Closed-form bounds for a C₂₄H₁₈ hydrocarbon with four hexagons in the Hubbard model

The molecule is C₂₄H₁₈, with the SMILES C(=Cc1ccc2cccc(-c3ccccc3)c2c1)c1ccccc1. Its 24 carbons, numbered in that order, have one π orbital each, and the 27 bonds are 1–2–…–16, 17–18, 19–20–21–22–23–24, 1–19, 3–18, 6–17, 10–17, 11–16 and 19–24. The Hamiltonian is H = −t Σ hᵢⱼ + U Σ nᵢ↑nᵢ↓, where hᵢⱼ = Σσ (c†ᵢσ cⱼσ + h.c.) hops along a bond. Here t = 1 and U = 8, so energies are in units of t.

We bracket E₀, the lowest energy of this finite lattice model with 24 π electrons, from the bond graph and its spectrum. Working figures are rounded, while bounds come from interval arithmetic.

Bounds are rounded outwards (lower ones down, upper ones up), and working figures to the nearest. Gaps and percentages come from the printed bounds, and a percentage after “at least” is rounded down.

The graph is bipartite, with the 12 atoms 1, 3, 5, 7, 9, 11, 13, 15, 17, 20, 22 and 24 on one sublattice and 12 on the other, so by Lieb's theorem the ground state has spin 0. Its adjacency matrix A has no zero eigenvalues, and the eigenvalues are ±x, where y = x² solves y¹² − 27y¹¹ + 315y¹⁰ − … + 144 = 0. So x = 2.43560, 2.17078, 2.06852, 1.79710, 1.47881, 1.35658, 1.10466, 1 (three times), 0.64679 and 0.42597. Dropping the repulsion gives E₀ ≥ −2Σx ≥ −32.970.

At half filling the repulsion equals 4Σ(nᵢ − 1)². Give each atom all of its repulsion and half of each hop. Its d neighbours act as one orbital with hopping √d/2, so that star's lowest energy is 2 − √(4 + d). With 18 of degree 2 and six of degree 3, E₀ ≥ −18×0.4495 − 6×0.6458 = −11.9658.

Langer and Mattis's bound splits H − 48 by spin, into two copies of Tσ + 2Σsᵢ(nᵢσ − ½), where Tσ is one spin's hopping and sᵢ = 2nᵢ,−σ − 1 = ±1 is conserved. With s the diagonal matrix of those signs, each is at least −½tr√(A² + 4 − 2(As + sA)). Changing sign on one sublattice reverses only the last term, so by concavity it can be dropped:
E₀ ≥ 48 − tr√(A² + 4) ≈ 48 − 2(3.1515 + 2.9517 + 2.8773 + 2.6888 + 2.4873 + 2.4167 + 2.2848 + 3×2.2361 + 2.1020 + 2.0449) = −11.4266, and the certified bound is E₀ ≥ −11.427.

For upper bounds, let the two spins fill the negative levels of −A with opposite staggered potentials ±Δ. At Δ = 3.7, with ω = √(x² + Δ²), each eigenvalue ±x contributes −x²/ω to the hopping energy and Δ/ω to the total staggered moment.

x | eigenvalues | ω | x²/ω | Δ/ω
2.43560 | 2 | 4.42969 | 1.33918 | 0.83527
2.17078 | 2 | 4.28979 | 1.09849 | 0.86251
2.06852 | 2 | 4.23896 | 1.00939 | 0.87286
1.79710 | 2 | 4.11334 | 0.78515 | 0.89951
1.47881 | 2 | 3.98458 | 0.54884 | 0.92858
1.35658 | 2 | 3.94085 | 0.46698 | 0.93888
1.10466 | 2 | 3.86138 | 0.31602 | 0.95821
1.00000 | 6 | 3.83275 | 0.26091 | 0.96536
0.64679 | 2 | 3.75611 | 0.11138 | 0.98506
0.42597 | 2 | 3.72444 | 0.04872 | 0.99344

The hopping energy is −13.01376, and the moment per atom is m = 0.930867. Each atom's double occupancy is (1 − mᵢ²)/4, and uneven moments only lower the total, so this spin-density wave's repulsion is at most 48(1 − m²) ≈ 6.40736, and E₀ ≤ −6.606. A self-consistent unrestricted determinant reaches −6.613, with |n↑ − n↓| = 0.94 (1, 2, 4, 5, 7, 8, 9, 12, 13, 14, 15, 16, 18, 20, 21, 22, 23, 24) and 0.91 (3, 6, 10, 11, 17, 19) on the atoms in brackets.

A product of singlets puts the six-electron ground state on the hexagons {3, 4, 5, 6, 17, 18}, {11, 12, 13, 14, 15, 16} and {19, 20, 21, 22, 23, 24} (at most −2.0481 each) and the two-electron one on 1–2, 7–8 and 9–10 (4 − √20 = −0.4721 each). The other six bonds average to zero, so E₀ ≤ −7.560.

With the product of singlets, −11.427 ≤ E₀ ≤ −7.560, a gap of 51% of that state's binding energy from separate atoms. A matrix-product state of bond dimension 200 reaches −8.659, so at least 28% of that gap is on the upper side. Redoing the closed-form constructions at other U, with Δ retuned (to 0, the free determinant, for U ≤ 2), gives:

U | E₀ ≥ | ≤ spin-density wave | ≤ product of singlets | gap to the best of these
0.5 | −30.143 | −29.969 | −27.122 | 0.58%
1 | −27.646 | −26.969 | −24.487 | 2.5%
2 | −23.511 | −20.969 | −19.936 | 12%
4 | −17.717 | −12.476 | −13.491 | 31%
16 | −6.410 | −3.356 | −3.919 | 64%